The order of the low levels of C₂¹⁰⁺ at R = 0.8 bohr

Two electrons move in the continuum around fixed nuclei: C(1) and C(2) are a distance R apart, where R = 0.8. In atomic units Ĥ = h₁ + h₂ + 1/r₁₂, with h = −∇²/2 − 6/r_C(1) − 6/r_C(2). Energies omit the nuclear repulsion, 36/0.8 = 45. The point group is D∞h, of whose rotations about the z axis only multiples of 45° are used to sort the states. Levels are numbered 1¹Σg⁺, 2¹Σg⁺, … in each sector. How much of their order can be proved?

Bounds are rounded outwards (lower ones down, upper ones up). Gaps come from the printed numbers.

The states of h below −3.85 are counted by the eigenvalues above 1 of its Birman–Schwinger kernel. Expanding that in 1300 Sturmians, with a bound on the rest, shows that eigenvalue number 28 is at most 0.969, so there are only 27: 5×σg + 4×σu + 3×πu + 2×πg + 2×δg + δu + φu. Gaussian orbitals |i⟩ approximate those, and πu + 2×σg + πg + 2×σu more allow for correlation. Bounds on their residuals prove h ≥ Σ eᵢ|i⟩⟨i| − 3.85(1 − P), where P projects on all 35. These are the main ones used below, with their radius about the centre of charge and their e:

orbital | √⟨r²⟩ | e
1σg | 0.454 | −26.507
1σu | 0.491 | −24.528
1πu | 0.712 | −11.767
2σg | 0.651 | −10.911
3σg | 1.0 | −9.708
2σu | 1.1 | −8.564
1πg | 0.93 | −8.296
1δg | 1.1 | −6.732

Without repulsion a configuration has its bare energy, the sum of its e. A state with an electron outside P is only known to lie above −26.507 − 3.85 = −30.357, a ceiling on every bound from these orbitals. Bazley's projection restores part of the repulsion: by Cauchy–Schwarz, 1/r₁₂ is at least the operator that is (Q r₁₂ Q)⁻¹ on a set Q of configurations and 0 elsewhere, so that replacement lowers every level. Here Q holds all 1225 products, and the true Ĥ in the same space gives upper bounds (31 s). Each gap is relative to the level's distance below the one-electron ion at −26.505.

level | leading configuration (uncertified) | its bare energy | lower | upper | gap
1¹Σg⁺ | (1σg)² 93% | −26.507 − 26.507 = −53.014 | −50.946 | −50.856 | 0.37%
1³Σu⁺ | 1σg 1σu over 99% | −26.507 − 24.528 = −51.035 | −49.740 | −49.726 | 0.060%
1¹Σu⁺ | 1σg 1σu 99% | −26.507 − 24.528 = −51.035 | −47.762 | −47.391 | 1.8%
2¹Σg⁺ | (1σu)² 92% | −24.528 − 24.528 = −49.056 | −46.513 | −46.214 | 1.5%
1³Πu | 1σg 1πu over 99% | −26.507 − 11.767 = −38.274 | −36.910 | −36.874 | 0.35%
1¹Πu | 1σg 1πu 98% | −26.507 − 11.767 = −38.274 | −36.751 | −36.663 | 0.87%
1³Σg⁺ | 1σg 2σg 99% | −26.507 − 10.911 = −37.418 | −35.901 | −35.852 | 0.52%
3¹Σg⁺ | 1σg 2σg 95% | −26.507 − 10.911 = −37.418 | −35.631 | −35.455 | 2.0%
2³Σg⁺ | 1σg 3σg 98% | −26.507 − 9.708 = −36.215 | −35.134 | −35.114 | 0.23%
4¹Σg⁺ | 1σg 3σg 94% | −26.507 − 9.708 = −36.215 | −35.020 | −34.961 | 0.70%
1³Πg | 1σu 1πu 96% | −24.528 − 11.767 = −36.295 | −34.944 | −34.909 | 0.42%
1¹Πg | 1σu 1πu 92% | −24.528 − 11.767 = −36.295 | −34.921 | −34.873 | 0.57%
2³Σu⁺ | 1σg 2σu 89% | −26.507 − 8.564 = −35.071 | −34.105 | −34.083 | 0.29%
2¹Σu⁺ | 1σg 2σu 87% | −26.507 − 8.564 = −35.071 | −34.067 | −34.033 | 0.45%
3³Σu⁺ | 1σu 2σg 91% | −24.528 − 10.911 = −35.439 | −33.967 | −33.921 | 0.62%
3¹Σu⁺ | 1σu 2σg 97% | −24.528 − 10.911 = −35.439 | −33.665 | −33.501 | 2.3%
2³Πg | 1σg 1πg 96% | −26.507 − 8.296 = −34.803 | −33.598 | −33.535 | 0.90%
2¹Πg | 1σg 1πg 91% | −26.507 − 8.296 = −34.803 | −33.497 | −33.371 | 1.8%
4³Σu⁺ | 1σu 3σg 92% | −24.528 − 9.708 = −34.236 | −33.056 | −33.025 | 0.48%
4¹Σu⁺ | 1σu 3σg 85% | −24.528 − 9.708 = −34.236 | −32.944 | −32.855 | 1.4%
1³Δg | 1σg 1δg 99% | −26.507 − 6.732 = −33.239 | −32.329 | −32.264 | 1.1%
1¹Δg | 1σg 1δg 99% | −26.507 − 6.732 = −33.239 | −32.325 | −32.252 | 1.3%

The same calculation puts every other level at −32.049 or above, so exactly 8·1 + 4·2 + 6·3 + 4·6 = 58 states lie lower, counting each level's spin and spatial degeneracy. The proved order is 1¹Σg⁺ < 1³Σu⁺ < 1¹Σu⁺ < 2¹Σg⁺ < 1³Πu < 1¹Πu < 1³Σg⁺ < 3¹Σg⁺ < 2³Σg⁺ < 4¹Σg⁺ < {1³Πg, 1¹Πg} < 2³Σu⁺ < 2¹Σu⁺ < 3³Σu⁺ < {3¹Σu⁺, 2³Πg} < 2¹Πg < 4³Σu⁺ < 4¹Σu⁺ < {1³Δg, 1¹Δg}, with overlapping enclosures in braces. Repulsion puts 2¹Σu⁺ below 3¹Σu⁺, although 1σg 2σu starts 0.368 above 1σu 2σg.

Separate Temple–Lehmann bounds with correlated Gaussians narrow 1¹Σg⁺ to [−50.860082, −50.860062], 1³Σu⁺ to [−49.7273989, −49.7273815], 1¹Σu⁺ to [−47.4079030, −47.4078593] and 2¹Σg⁺ to [−46.227772, −46.227731].

Where one configuration makes up at least half of both a triplet and a singlet of the same symmetry, the best of these enclosures test Hund's rule. The means are those of the pure configuration in each spin:

configuration | levels | ⟨r₁₂⟩ | ⟨1/r₁₂⟩ | singlet − triplet | lower level
1σg 1σu | 1³Σu⁺, 1¹Σu⁺ | 0.827, 0.361 | 1.31, 3.77 | [2.3194785, 2.3195396] | triplet
1σg 1πu | 1³Πu, 1¹Πu | 0.817, 0.753 | 1.43, 1.69 | [0.123, 0.247] | triplet
1σg 2σg | 1³Σg⁺, 3¹Σg⁺ | 0.739, 0.707 | 1.60, 2.05 | [0.221, 0.446] | triplet
1σg 3σg | 2³Σg⁺, 4¹Σg⁺ | 1.04, 1.02 | 1.14, 1.32 | [0.094, 0.173] | triplet
1σu 1πu | 1³Πg, 1¹Πg | 0.810, 0.800 | 1.45, 1.58 | [−0.012, 0.071] | undecided
1σg 2σu | 2³Σu⁺, 2¹Σu⁺ | 1.13, 1.12 | 1.07, 1.22 | [0.016, 0.072] | triplet
1σu 2σg | 3³Σu⁺, 3¹Σu⁺ | 0.792, 0.693 | 1.55, 2.03 | [0.256, 0.466] | triplet
1σg 1πg | 2³Πg, 2¹Πg | 0.963, 0.952 | 1.26, 1.38 | [0.038, 0.227] | triplet
1σu 3σg | 4³Σu⁺, 4¹Σu⁺ | 1.05, 1.03 | 1.16, 1.28 | [0.081, 0.201] | triplet
1σg 1δg | 1³Δg, 1¹Δg | 1.16, 1.15 | 0.996, 1.01 | [−0.061, 0.077] | undecided